Temple and Schur bounds for Cu₂Ni₂ as a triangle with a dangling site

Sites 1, 2 are Cu²⁺ (s = 1/2); sites 3, 4 are Ni²⁺ (s = 1). H = Σ J Sᵢ·Sⱼ over 4 bonds (model values, cm⁻¹):
J = 44 on 1–3
J = 40 on 2–3
J = 20 on 1–2
J = −5 on 3–4
Bound E(S), the lowest energy of total spin S, and find the ground state's spin.

Bounds are rounded outwards (lower ones down, upper ones up), and the squared elements w and the terms of Schur's sum are rounded up. Errors and differences come from the printed numbers.

With S(…) summing spins, H is H₀ = 20 S₁·S₂ + 40 S(1,2)·S₃ − 5 S(1,2,3)·S₄ plus V = 4 S₁·S₃ + 5 S₁·S₄ + 5 S₂·S₄. If S(1,2) and S(1,2,3) have spins a and b, H₀ has Kambe's levels ε = −10 a(a+1) + 22.5 b(b+1) − 2.5 S(S+1) − 50. Piece by piece,
  4 S₁·S(3,4) ≥ −4×(1/2)×(2 + 1) = −6
  S₄·S(1,2) ≥ −1×(1 + 1) = −2
  4 S₂·S₄ ≥ −4×(1/2)×(1 + 1) = −4
Pairs in several pieces get their full J: 4 + 1 = 5 on 1–4, 2–4. So V ≥ −6 − 2 − 4 = −12.

By Weyl, a sector's nth level is at least its nth ε − 12; ρ is this bound for n = 2. Its first Kambe state has ⟨H⟩ = η ≥ E, where each bond of V adds J × projection factors × the dot product of the groups it joins. V's squared elements w to other states follow from 6j symbols, and only nonzero ones are listed. Temple gives E ≥ η − Σw/(ρ − η) if η < ρ. The Schur complement gives E ≥ L if L < ρ and Σ w/(ε − 12 − L) ≤ η − L.

S = 1, 4 multiplets: (a, b) = (1, 0) at ε = −75, (1, 1) at −30, (0, 1) at −10, (1, 2) at 60.
  η = −75 + 4×(1/2)×(−2) + 0 + 0 = −79, and ρ = −42.
  To (1, 1) at −30: w = (5 + 5)²×1/3 < 33.334
  Temple: E ≥ −79 − 33.334/37 ≥ −79.901.
  Schur: L = −79.88 works, as 33.334/37.88 ≤ 0.87999 ≤ 0.88.

S = 2, 3 multiplets: (a, b) = (1, 1) at ε = −40, (0, 1) at −20, (1, 2) at 50.
  η = −40 + 4×(1/2)×(−1) + 5×(1/4) + 5×(1/4) = −39.5, and ρ = −32.
  To (0, 1) at −20: w = (2×4 + 5 − 5)²×1/8 = 8
  To (1, 2) at 50: w = (5 + 5)²×3/16 = 18.75
  Temple: E ≥ −39.5 − 26.75/7.5 ≥ −43.067.
  Schur: L = −40.662 works, as 8/8.662 + 18.75/78.662 ≤ 0.9236 + 0.2384 = 1.162 ≤ 1.162.

Diagonalization certifies −79.73996 ≤ E(1) ≤ −79.73995. Errors from that upper end, relative to η − E ≈ −79 + 79.73995 = 0.73995, with Schur and Ritz keeping the lowest Kambe states exactly:
  Weyl: ≥ −87 (981%)
  Temple: ≥ −79.901 (22%)
  1 state: ≥ −79.88 (19%), ≤ −79 (100%)
  2 states: ≥ −79.74041 (0.062%), ≤ −79.7368 (0.43%)
  3 states: ≥ −79.74003 (0.011%), ≤ −79.7387 (0.17%)

For other spins Weyl gives E(0) ≥ −37 from (1, 1), E(3) ≥ 23 from (1, 2). So S = 1 is lowest, by between −40.662 + 79.73995 = 39.07795 and −39.5 + 79.73996 = 40.23996 cm⁻¹.